The order of the levels of a Woods–Saxon well

In the continuum in three dimensions, H = −21∇² + V(r), in MeV and fm, with V(r) = −50/(1 + e^((r − 4)/0.5)). A level's label starts with its number of radial nodes plus one. In what order do the lowest levels come, and how short a proof does each step have?

Bounds are rounded outwards (lower ones down, upper ones up), and each staircase's heights away from the curve that it bounds, sometimes with an extra margin. Gaps between levels come from the printed numbers.

At a fixed energy ε, the reduced radial function obeys w″ = Qw, with Q = ℓ(ℓ + 1)/r² + (V − ε)/21. By Sturm's theorem its zeros count the sector's levels below ε, and raising Q can only remove zeros. So a staircase above Q can prove that one level is below ε, and a staircase below Q that the next is above. The table lists consecutive levels from a validated integration, with the running number of states, not counting spin. It then gives the gap to the next level, between the middles of their intervals and relative to the lower one's binding energy, a separating ε, and the fewest steps found for the two staircases, with at most 60 each and round radii.

level | E between | states | gap | ε | steps
1s | −37.60 and −37.59 | 1 | 29% | −34 | 4 + 2
1p | −26.51 and −26.50 | 4 | 47% | −20 | 7 + 4
1d | −14.06 and −14.05 | 9 | 18% | −12.8 | 31 + 18
2s | −11.59 and −11.58 | 10 | 90% | −8 | 6 + 3
1f | −1.112 and −1.111 | 17 | 52% | – | none found
2p | −0.5338 and −0.5337 | 20 | – | – | –

Three of these pairs of staircases are written out below. On a step of height ±k², let a be k times its length. Then y = w′/w becomes k(y + k tanh a)/(k + y tanh a) for +k², and k(y − k tan a)/(k + y tan a) for −k². w starts at zero, and the last step adds a zero if it's entered with y < −k. A wall is an infinitely high step, which starts w at zero or ends the count. Each row gives the radius where a step ends, its height (proved in interval arithmetic), a, the new y and the zeros so far. The proof itself uses unrounded a and y.

For 1s < −34, Q = 34/21 − 50/(21(1 + e^(2r − 8))), and a staircase above Q must give at least one zero:
r | height | a | y | zeros
2.35 | −0.677 | 1.934 | −0.3123 | 0
3.1 | −0.424 | 0.4884 | −0.8834 | 0
3.9 | 0.31 | 0.4454 | −1.933 | 0
∞ | 1.62 | – | k ≈ 1.273 | 1

For 1p > −34, Q = 2/r² + 34/21 − 50/(21(1 + e^(2r − 8))), and a staircase below Q must give no zeros:
r | height | a | y | zeros
4 | −0.331 | 2.301 | −0.5154 | 0
∞ | 0.553 | – | k ≈ 0.7436 | 0

For 1p < −20, Q = 2/r² + 20/21 − 50/(21(1 + e^(2r − 8))), and a staircase above Q must give at least one zero:
r | height | a | y | zeros
0.7 | wall | – | ∞ | 0
1.3 | 2.657 | 0.9780 | 2.167 | 0
1.9 | −0.234 | 0.2902 | 0.8651 | 0
3.2 | −0.833 | 1.186 | −0.4162 | 0
3.7 | −0.438 | 0.3309 | −0.8210 | 0
4.4 | 0.318 | 0.3947 | −1.344 | 0
∞ | 0.988 | – | k ≈ 0.9940 | 1

For 1d > −20, Q = 6/r² + 20/21 − 50/(21(1 + e^(2r − 8))), and a staircase below Q must give no zeros:
r | height | a | y | zeros
1.75 | 0.556 | 1.305 | 0.8640 | 0
3.9 | −0.48 | 1.490 | −0.4685 | 0
4.6 | 0.037 | 0.1346 | −0.6570 | 0
∞ | 0.684 | – | k ≈ 0.8270 | 0

For 2s < −8, Q = 8/21 − 50/(21(1 + e^(2r − 8))), and a staircase above Q must give at least two zeros:
r | height | a | y | zeros
1.95 | −1.96 | 2.730 | −3.207 | 0
3.3 | −1.52 | 1.664 | 0.3457 | 1
3.7 | −1.15 | 0.4290 | −0.1261 | 1
4.1 | −0.69 | 0.3323 | −0.4356 | 1
4.6 | −0.16 | 0.2000 | −0.6630 | 1
∞ | 0.39 | – | k ≈ 0.6245 | 2

For 1f > −8, Q = 12/r² + 8/21 − 50/(21(1 + e^(2r − 8))), and a staircase below Q must give no zeros:
r | height | a | y | zeros
2.1 | 0.773 | 1.846 | 0.9241 | 0
4.4 | −0.43 | 1.508 | −0.4062 | 0
∞ | 0.262 | – | k ≈ 0.5119 | 0